Stability against breakup of p p p̄ μ⁻

Four point charges move in continuous three-dimensional space, with H = Σ pᵢ²/2mᵢ + Σᵢ<ⱼ qᵢqⱼ/rᵢⱼ and ħ = 1. Particles 1 to 4 are p, p, p̄, μ⁻, with charges +1, +1, −1, −1 and masses 8.88, 8.88, 8.88, 1 in muon masses, so that energies are in muonic hartree. Only Coulomb forces act, and nothing decays. E is the bottom of the spectrum, at zero total momentum, with identical particles symmetric in space. Labels such as 13 name groups of particles. Is there a bound state, and by how much?

All bounds are rounded outwards (lower ones down, upper ones up), with T and the required −V rounded up. Percentages come from the printed numbers and, except the first trial function's, are rounded down.

By the HVZ theorem the continuum starts at the lowest breakup into two fragments. A trial energy proves binding only against lower bounds on those. A fragment with no attraction counts as 0, and a pair with attraction −g/r and ν = 1/mᵢ + 1/mⱼ has −g²/(2ν). Triples are bounded below by a verified local energy (Barta) or by their pairs. Upper bounds come from Gaussians or from their own breakups. Rounded outwards:
13 (p p̄), 23: g = 1, ν = 1/8.88 + 1/8.88, energy −2.22
14 (p μ⁻), 24: g = 1, ν = 1/8.88 + 1, energy [−0.44940, −0.44939]
123 (p p p̄): [−2.33906, −2.32659], at least 4.8% below its pair 13
124 (p p μ⁻): [−0.49590, −0.49438], at least 10% below its pair 14
134 (p p̄ μ⁻), 234: [−2.22304, −2.22000], not shown to be below its pair 13

The breakups, up to symmetry, are:
fragments | their charges | energy
13 + 24 | 0, 0 | [−2.66940, −2.66939]
123 + 4 | +1, −1 | [−2.33906, −2.32659]
134 + 2 | −1, +1 | [−2.22304, −2.22000]
124 + 3 | +1, −1 | [−0.49590, −0.49438]
12 + 34 | +2, −2 | 0
The lowest is 13 + 24.

A first trial function is exp(−Σ aᵢⱼrᵢⱼ²), with a₁₃ = a₂₃ = 2.4, a₁₄ = a₂₄ = 0.11 and the rest zero. Its kinetic energy is (3/2)Σaν ≈ (3/2)(2 × 2.4 × 0.2252 + 2 × 0.11 × 1.113) ≈ 1.989. Each ⟨1/r⟩ is √(8/(πΩ)), where Ω is the pair's resistance in a network of conductances aᵢⱼ: Ω₁₂ = 0.7968, Ω₁₃ = Ω₂₃ = 0.4075, Ω₁₄ = Ω₂₄ = 4.745, Ω₃₄ = 4.754. The potential energy is 1.788 − 2 × 2.500 − 2 × 0.7326 + 0.7319 ≈ −3.945. The total, about −1.956, is 27% short of −2.66940.

Sums of such Gaussians, symmetrized and with every aᵢⱼ locally optimized as a random search adds terms, under a growing cap on their widths, give in ball arithmetic the upper bounds U. Margins are relative, and rounded down.
Gaussians | U | margin below −2.66940 | seconds
1 | −2.327 | −12.9% | 0.04
3 | −2.635 | −1.29% | 0.1
8 | −2.744 | 2.79% | 0.5
20 | −2.77376 | 3.90% | 1.8
60 | −2.78054 | 4.16% | 5.0
200 | −2.78102 | 4.18% | 21

U first passes −2.66940 with eight Gaussians. The system is bound, by at least 0.111. A separate splitting of H into triples gives E ≥ −3.0960, so the binding energy is at most 0.427.

In the last trial state (⟨1/r⟩ is rounded so as to raise the energy, and ⟨r⟩ is uncertified):
pairs | qᵢqⱼ | ⟨1/r⟩ | ⟨r⟩ | ⟨r⟩ of the pair alone
12 | +1 | 1.4193 | 0.933 | –
13, 23 | −1 | 3.0402 | 0.606 | 0.338
14, 24 | −1 | 0.82977 | 1.75 | 1.67
34 | +1 | 0.75868 | 1.82 | –
Its potential energy is thus V ≤ −5.5619, and its kinetic energy is found to be T ≤ 5.4569/m₁ + 5.4569/m₂ + 10.152/m₃ + 0.40879/m₄. For other masses the same state, best dilated, gives E ≤ −V²/(4T). That proves binding if it's below each breakup whose fragments don't have opposite charges, since a 1/r tail binds any that do. For example:
change | T | E ≤ | those breakups ≥ | verdict
m₁ × 0.8 | 2.9347 | −2.6352 | −2.6584 (14 + 23) | undecided
m₁ × 1.25 | 2.6582 | −2.9093 | −2.9161 (13 + 24) | undecided
m₃ × 0.8 | 3.0669 | −2.5216 | −2.4228 (13 + 24) | bound
m₃ × 1.25 | 2.5525 | −3.0298 | −2.9161 (13 + 24) | bound
m₄ × 0.8 | 2.8833 | −2.6822 | −2.5870 (13 + 24) | bound
m₄ × 1.25 | 2.6994 | −2.8649 | −2.7679 (13 + 24) | bound
m₁ and m₂ × 0.8 | 3.0884 | −2.5041 | −2.4117 (13 + 24) | bound
m₁ and m₂ × 1.25 | 2.5353 | −3.0504 | −2.9254 (13 + 24) | bound
At the original masses it's enough that −V ≥ 5.4494 > √(4 × 2.7811 × 2.66940). The repulsions add up to at most 2.178 and can only raise thresholds, so they could all be 5.1% stronger.

Suppose that only one level of the trial state's symmetry lay below ρ = −2.66940, which isn't proved. With the state's variance of 0.154 and ρ − U ≥ 0.111, Temple's inequality would give E ≥ −2.781025 − 0.154/0.111 ≥ −4.17, no better than −3.0960. A further calculation, which weights the residual by the inverse kinetic energy (Lehmann and Goerisch), would give −2.781924. Without the hypothesis, this shows only that some level lies between that value and ρ.